Building a superpotential for a power-law potential, one function at a time

In the continuum in three dimensions, H = −∇² + V(r) (ħ = 1, mass ½), with V(r) = r^(5/3). Bound the lowest level E with ℓ = 3 and with ℓ = 6 by factorizing H. Errors are relative to the kinetic energy.

Bounds are rounded outwards (lower ones down, upper ones up). Errors come from the printed numbers, unless stated otherwise; those marked "under" are worst cases, rounded up.

For ℓ = 3 and any φ(r), let A = d/dr − 4/r + φ. On reduced radial functions H = A†A + L, where L = V + φ′ + 8φ/r − φ², so E ≥ inf L (Barta), as A†A ≥ 0. If the solution of Au = 0 has a finite norm and energy, it gives the upper bound ⟨L⟩. Maximizing inf L is a convex problem. Of 33 candidate terms, each step adds the one that does best and can be rounded and proved in interval arithmetic, with near ties going to the shorter formula. A few of the others, picked by rank, are compared with it, using unrounded and uncertified optima. The tables give each step's bounds, L at a few radii, and the time to round and prove the lower bound. Errors are measured from the middle of the node count's interval.

1. Alone, r^(5/6) leaves an error of 1.9%. Using r/√(25 + r²) instead would make it 1.2 times as large, and using r e^(−0.01r²) instead would make it 1.4 times as large. With φ = 0.91r^(5/6), L = 4823/(600r^(1/6)) + 0.1719r^(5/3) ≥ 7.685, tightest at r ≈ 2.3. Here u = r⁴ exp(−273r^(11/6)/550).
2. Adding r/√(100 + r²) removes 96% of the error. That gain would be 94% as large with r e^(−r), under 1% with e^(−r) and under 1% with a constant. With φ = 0.25r^(5/6) + 5.87r/√(100 + r²), L = 53/(24r^(1/6)) + 0.9375r^(5/3) + 52.83/√(100 + r²) − 2.935r^(11/6)/√(100 + r²) − 34.4569r²/(100 + r²) − 5.87r²/(100 + r²)^(3/2) ≥ 7.7496, tightest at r ≈ 2.7. Here u = r⁴ exp(−3r^(11/6)/22 − 5.87√(100 + r²)).
3. Adding r e^(−0.01r²) removes 40% of the error. That gain would be 94% as large with r/√(1 + r²), under 1% with 1/(1 + r) and under 1% with a constant. With φ = 0.3r^(5/6) + 6.4r/√(100 + r²) − 0.09987r e^(−0.01r²), φ′ = 0.25/r^(1/6) + 640/(100 + r²)^(3/2) + 0.0019974(r² − 50)e^(−0.01r²) and L ≥ 7.7507, tightest at r ≈ 1.9 and 2.9.
4. Adding r/√(0.25 + r²) removes 97% of the error. That gain would be 93% as large with r e^(−2r). With φ = 0.756r^(5/6) + 2.68r/√(100 + r²) − 0.079901r e^(−0.01r²) − 0.125659r/√(0.25 + r²), φ′ = 0.63/r^(1/6) + 268/(100 + r²)^(3/2) + 0.00159802(r² − 50)e^(−0.01r²) − 0.251318/(1 + 4r²)^(3/2) and L ≥ 7.752281, tightest at r ≈ 1.2, 2.1 and 3.1.

A validated node count gives 7.75232680 < E < 7.75232682, with a kinetic energy near 3.52.
step | lower | error | upper | error | L(1) | L(1.7) | L(2.3) | L(2.9) | L(4) | time
1 | 7.685 | 1.9% | 7.7538 | 0.042% | 8.210 | 7.774 | 7.685 | 7.745 | 8.113 | 20 ms
2 | 7.7496 | 0.077% | 7.752345 | 0.00052% | 7.7636 | 7.7503 | 7.7508 | 7.7501 | 7.8188 | 70 ms
3 | 7.7507 | 0.046% | 7.7523307 | 0.00011% | 7.7850 | 7.7511 | 7.7513 | 7.7508 | 7.7764 | 0.1 s
4 | 7.752281 | 0.0013% | 7.752326821 | under 6×10⁻⁷% | 7.752551 | 7.752332 | 7.752287 | 7.752290 | 7.75337 | 0.2 s

Refitting without one term multiplies the final unrounded error by 57 (r^(5/6)), 110 (r/√(100 + r²)), 50 (r e^(−0.01r²)) and 35 (r/√(0.25 + r²)). At step 4 the dual optimum (uncertified), the lowest-energy distribution that these terms can't rule out, puts probabilities 0.07, 0.66 and 0.27 at r ≈ 1.17, 2.10 and 3.18. Its ⟨r⟩ ≈ 2.33 and ⟨V⟩ ≈ 4.22 compare with the true 2.33 and 4.23.

For ℓ = 6, L = V + φ′ + 14φ/r − φ².

1. Alone, r^(5/6) leaves an error of 1.1%. Using r/(100 + r²) instead would make it 1.2 times as large, and using r e^(−0.01r²) instead would make it 1.4 times as large. With φ = 0.91r^(5/6), L = 8099/(600r^(1/6)) + 0.1719r^(5/3) ≥ 12.311, tightest at r ≈ 3.1. Here u = r⁷ exp(−273r^(11/6)/550).
2. Adding r/(4 + r²) removes 98% of the error. That gain would be 98% as large with r e^(−0.5r). With φ = 0.971r^(5/6) − 0.6853r/(4 + r²), L = 86419/(6000r^(1/6)) + 0.057159r^(5/3) − 10.2795/(4 + r²) + 1.3308526r^(11/6)/(4 + r²) + 0.90096391r²/(4 + r²)² ≥ 12.3736, tightest at r ≈ 2.4 and 3.6. Here u = r⁷ (4 + r²)^(0.34265) exp(−2913r^(11/6)/5500).
3. Adding r/√(1 + r²) removes 59% of the error. That gain would be 67% as large with r e^(−r²). With φ = r^(5/6) − 0.215r/(4 + r²) − 0.19078r/√(1 + r²), L = 89/(6r^(1/6)) − 2.8617/√(1 + r²) + 0.38156r^(11/6)/√(1 + r²) − 0.0363970084r²/(1 + r²) − 3.225/(4 + r²) + 0.43r^(11/6)/(4 + r²) + 0.19078r²/(1 + r²)^(3/2) − 0.0820354r²/((4 + r²)√(1 + r²)) + 0.383775r²/(4 + r²)² ≥ 12.37433, tightest at r ≈ 2.4 and 3.6.

A validated node count gives 12.37483763 < E < 12.37483765, with a kinetic energy near 5.62.
step | lower | error | upper | error | L(2) | L(2.5) | L(3.1) | L(3.7) | L(5) | time
1 | 12.311 | 1.1% | 12.3763 | 0.026% | 12.571 | 12.378 | 12.312 | 12.375 | 12.836 | 10 ms
2 | 12.3736 | 0.022% | 12.3748397 | 0.000037% | 12.3774 | 12.3738 | 12.3743 | 12.3737 | 12.3998 | 60 ms
3 | 12.37433 | 0.0090% | 12.37483811 | 8.4×10⁻⁶% | 12.37649 | 12.37437 | 12.37455 | 12.37438 | 12.38358 | 0.1 s

At step 3 the dual optimum (uncertified), the lowest-energy distribution that these terms can't rule out, puts probabilities 0.40 and 0.60 at r ≈ 2.42 and 3.57. Its ⟨r⟩ ≈ 3.11 and ⟨V⟩ ≈ 6.75 compare with the true 3.11 and 6.75.

These factorizations alone put the excitation energy between 4.62200 and 4.62256.